Lattice gas on a chain with the infinite-range repulsion 81(2/3)ʳ, altered at short range

Each site of an infinite chain holds at most one classical particle, and every pair at distance r costs V(r) = 81(2/3)ʳ, except that V(2) = 47. Bound the least energy per site, E₀, over all configurations of density θ = 1/5, 2/5, 7/10 or 3/4.

Bounds, including those on the terms of a sum, are rounded outwards (lower ones down, upper ones up) after allowing for numerical error, so even a round value can move by one in the last place. Gaps come from the printed bounds.

Number the particles along the chain. The distance from one to its k-th successor is an integer with mean k/θ. If a potential U is convex, Jensen's inequality says that it costs least when that distance takes only the two nearest integers. Summing over k gives Hubbard's lower bound.

Here V = 54, 47, 24, 16, 32/3, 64/9, … is not convex, as its second difference is −16 at r = 2. The greatest convex U below V differs from it in U(2) = 39.

Another bound treats distances below R exactly, by a linear program over the frequencies of R-site windows. The positive tail can be dropped, or kept as a convex potential by extending it linearly inwards. For R = 3 the extension is 40 and 32 at r = 1 and 2, which leaves 14 and 15 for the windows. Hubbard's bound on the convex part is then added to theirs.

At θ = 1/5, k = 1 costs at least U(5) ≥ 10.6666 per particle. Each further step in k adds 5 to the distances, and all those terms add at least 1.6176. The sum, times θ, gives E₀ ≥ 2.4568. Particles at ⌊k/θ⌋ repeat 10000 and have just these distances, at all of which U = V, so they are a ground state, and the same series, rounded up, gives E₀ ≤ 2.4569.

At θ = 2/5, k = 1 to 2 cost at least (U(2) + U(3))/2 = 31.5 and U(5) ≥ 10.666 per particle. Each further 2 in k adds 5 to the distances, and all those terms add at least 6.167. The sum, times θ, gives E₀ ≥ 19.333. The most even pattern, 10100 repeated, has E ≤ 20.934. Repeating 1100100100 does better, with E ≤ 19.760. So Hubbard's bound leaves a gap of 2.2% of that energy. The table gives the lower bounds from windows, with their gaps.

R | tail dropped | tail kept
3 | 5.400 (73%) | 19.333 (2.2%)
6 | 15.799 (20%) | 19.689 (0.36%)
8 | 18.585 (5.9%) | 19.741 (0.096%)
10 | 18.855 (4.6%) | 19.741 (0.096%)

So 19.741 ≤ E₀ ≤ 19.760.

At θ = 7/10, k = 1 to 7 cost at least (4U(1) + 3U(2))/7 ≥ 47.57142, (U(2) + 6U(3))/7 ≥ 26.14285, (5U(4) + 2U(5))/7 ≥ 14.47619, (2U(5) + 5U(6))/7 ≥ 8.12698, (6U(7) + U(8))/7 ≥ 4.51499, (3U(8) + 4U(9))/7 ≥ 2.55849 and U(10) ≥ 1.40466 per particle. Each further 7 in k adds 10 to the distances, and all those terms add at least 1.81913. The sum, times θ, gives E₀ ≥ 74.630. The most even pattern, 1110110110 repeated, has E ≤ 77.831. No period of up to 18 sites does better. So Hubbard's bound leaves a gap of 4.1%.

R | tail dropped | tail kept
3 | 40.400 (48%) | 77.830 (0.0013%)
6 | 67.066 (14%) | 77.830 (0.0013%)
8 | 73.229 (5.9%) | 77.830 (0.0013%)
10 | 75.573 (2.9%) | 77.830 (0.0013%)

So 77.830 ≤ E₀ ≤ 77.831, which meet to within rounding.

At θ = 3/4, k = 1 to 3 cost at least (2U(1) + U(2))/3 = 49, (U(2) + 2U(3))/3 = 29 and U(4) = 16 per particle. Each further 3 in k adds 4 to the distances, and all those terms add at least 22.646. The sum, times θ, gives E₀ ≥ 87.484. The most even pattern, 1110 repeated, has E ≤ 91.485. No period of up to 18 sites does better. So Hubbard's bound leaves a gap of 4.4%.

R | tail dropped | tail kept
3 | 50.500 (45%) | 91.484 (0.0011%)
6 | 79.833 (13%) | 91.484 (0.0011%)
8 | 85.759 (6.3%) | 91.484 (0.0011%)
10 | 89.183 (2.5%) | 91.484 (0.0011%)

So 91.484 ≤ E₀ ≤ 91.485, which meet to within rounding.

The linear programs took 0.6 s.